A sum of squares for a multi-spin Ising model in a transverse field on an infinite comb

Each site has a spin ½ with Pauli matrices X, Y, Z, and a string is a product of these. H is the sum of h over all shifts of the site numbers by multiples of 2. Enclose the ground-state energy per cell, e₀, for
  (a) h = −Z₁Z₂Z₃ − Z₁Z₃Z₄ + Z₁Z₃Z₅ − 2X₁ − 2X₂
  (b) h = −Z₁Z₂Z₃ − Z₁Z₃Z₄ − 2Z₁Z₃Z₅ − X₁ − 3X₂

Bounds are rounded outwards (lower ones down, upper ones up). Unless stated otherwise, percentages come from the rounded numbers as printed.

(a) Giving each term its own lowest eigenvalue, e₀ ≥ −7. The aim is to write the energy as a constant plus squares A†A, whose means cannot be negative. H is unchanged by shifts. Average the ground state over them, and write ≃ between operators that then have equal means. In A†A, two strings with real coefficients leave a cross term only if they commute, and a relative factor i reverses that. Take
  A₁ = 5 + Z₁Z₃Z₅ + 2Z₃Z₅Z₇ − 5X₃ − iZ₁Y₃Z₄ − iY₃Z₄Z₅
    A₁†A₁ = 57 + 10Z₁Z₃Z₅ + 20Z₃Z₅Z₇ − 50X₃ + 4Z₁Z₇ − 2X₃Z₄Z₅ − 2Z₁X₃Z₄ − 4Z₁X₃Z₄Z₅Z₇ − 4X₃Z₄Z₇ − 10Z₁Z₃Z₄ − 10Z₃Z₄Z₅ + 2Z₁Z₅ ≃ 57 + 30Z₁Z₃Z₅ − 50X₁ + 4Z₁Z₇ − 2X₁Z₂Z₃ − 2Z₁X₃Z₄ − 4Z₁X₃Z₄Z₅Z₇ − 4X₁Z₂Z₅ − 10Z₁Z₃Z₄ − 10Z₁Z₂Z₃ + 2Z₁Z₅
  A₂ = 6 − 5X₁ − 4Z₁Z₅ − 2Z₁Z₇
    A₂² = 81 − 60X₁ − 48Z₁Z₅ − 24Z₁Z₇ + 16Z₅Z₇ ≃ 81 − 60X₁ − 48Z₁Z₅ − 24Z₁Z₇ + 16Z₁Z₃
  A₃ = 10 − 3Z₁Z₃Z₄ − 3Z₃Z₄Z₅ − 9X₄ − iY₃ − 2iY₃Z₅Z₇
    A₃†A₃ = 204 − 60Z₁Z₃Z₄ − 60Z₃Z₄Z₅ − 180X₄ + 18Z₁Z₅ + 6Z₁X₃Z₄ + 12Z₁X₃Z₄Z₅Z₇ + 6X₃Z₄Z₅ + 12X₃Z₄Z₇ + 4Z₅Z₇ ≃ 204 − 60Z₁Z₃Z₄ − 60Z₁Z₂Z₃ − 180X₂ + 18Z₁Z₅ + 6Z₁X₃Z₄ + 12Z₁X₃Z₄Z₅Z₇ + 6X₁Z₂Z₃ + 12X₁Z₂Z₅ + 4Z₁Z₃
Let W = 6A₁†A₁ + A₂² + 2A₃†A₃, and compare it with the energy term by term:
operator | coefficient in W | in 180h
Z₁Z₂Z₃ | 6·(−10) + 2·(−60) = −180 | −180
Z₁Z₃Z₄ | 6·(−10) + 2·(−60) = −180 | −180
Z₁Z₃Z₅ | 6·30 = 180 | 180
X₁ | 6·(−50) − 60 = −360 | −360
X₂ | 2·(−180) = −360 | −360
Z₁Z₇ | 6·4 − 24 = 0 | 0
X₁Z₂Z₃ | 6·(−2) + 2·6 = 0 | 0
Z₁X₃Z₄ | 6·(−2) + 2·6 = 0 | 0
Z₁X₃Z₄Z₅Z₇ | 6·(−4) + 2·12 = 0 | 0
X₁Z₂Z₅ | 6·(−4) + 2·12 = 0 | 0
Z₁Z₅ | 6·2 − 48 + 2·18 = 0 | 0
Z₁Z₃ | 16 + 2·4 = 24 | 0
1 | 6·57 + 81 + 2·204 = 831 | 0
So 180h ≃ W − 831 − 24Z₁Z₃. As ⟨W⟩ ≥ 0 and no string's mean exceeds 1 in size, e₀ ≥ (−831 − 24)/180 = −19/4 = −4.75.

For an upper bound, take the state (unnormalized, with Z = 1 on ↑), repeated every two sites:
  |↑↑⟩ + |↑↓⟩ + 6|↓↑⟩ + 3|↓↓⟩ on sites 1 and 2, with ⟨X₁⟩ = 18/47, ⟨Z₁⟩ = −43/47, ⟨X₂⟩ = 38/47, ⟨Z₁Z₂⟩ = −27/47
A term's mean is the product of its parts' means in the blocks. This gives ⟨h⟩ = −(−27/47)·(−43/47) − (−43/47)·(−27/47) + (−43/47)·(−43/47)·(−43/47) − 2·(18/47) − 2·(38/47) ≤ −4.1999.

Hence −4.75 ≤ e₀ ≤ −4.1999, a gap of 13% of the trial energy's depth below the spectrum's mean (at 0). A ring of 12 sites gives −4.321 (uncertified). Of the unrounded lower bound's slack in that ring, in shares rounded to add up, the squares in turn hold 38%, 21%, 21%, and the leftover terms 20%.

(b) Term by term, e₀ ≥ −8. Average as before. Take
  A₁ = 4 − Z₁Z₃Z₄ − Z₃Z₄Z₅ − 3X₄
    A₁² = 27 − 8Z₁Z₃Z₄ − 8Z₃Z₄Z₅ − 24X₄ + 2Z₁Z₅ ≃ 27 − 8Z₁Z₃Z₄ − 8Z₁Z₂Z₃ − 24X₂ + 2Z₁Z₅
  A₂ = 1 − 4Z₃Z₅Z₇ + iY₃Z₅Z₇ + iZ₃Y₅Z₇ + 3Z₁Z₇
    A₂†A₂ = 28 − 8Z₃Z₅Z₇ + 6Z₁Z₇ − 8X₃ − 8X₅ − 24Z₁Z₃Z₅ + 2X₃X₅ ≃ 28 − 32Z₁Z₃Z₅ + 6Z₁Z₇ − 16X₁ + 2X₁X₃
  A₃ = Y₁Z₃Z₅ − 3Z₁Y₃Z₅ + 3Y₃Z₅Z₇
    A₃² = 19 − 6X₁X₃ − 18Z₁Z₇
Let W = 6A₁² + 3A₂†A₂ + A₃²:
operator | in W | in 48h
Z₁Z₂Z₃ | 6·(−8) = −48 | −48
Z₁Z₃Z₄ | 6·(−8) = −48 | −48
Z₁Z₃Z₅ | 3·(−32) = −96 | −96
X₁ | 3·(−16) = −48 | −48
X₂ | 6·(−24) = −144 | −144
Z₁Z₅ | 6·2 = 12 | 0
Z₁Z₇ | 3·6 − 18 = 0 | 0
X₁X₃ | 3·2 − 6 = 0 | 0
1 | 6·27 + 3·28 + 19 = 265 | 0
So 48h ≃ W − 265 − 12Z₁Z₅. Thus e₀ ≥ (−265 − 12)/48 = −277/48 ≥ −5.7709.

For an upper bound, take the state, repeated every two sites:
  2|↑↑⟩ + |↑↓⟩ on sites 1 and 4, with ⟨X₁⟩ = 0, ⟨Z₁⟩ = 1, ⟨X₄⟩ = 4/5, ⟨Z₄⟩ = ⟨Z₁Z₄⟩ = 3/5
This gives ⟨h⟩ = −3/5 − 3/5 − 2 − 3·(4/5) = −28/5 = −5.6.

Hence −5.7709 ≤ e₀ ≤ −5.6, a gap of 3.1% of the trial energy's depth below the spectrum's mean (at 0). A ring of 12 sites gives −5.671. The squares hold 28%, 43%, 24%, and the leftover terms 5%.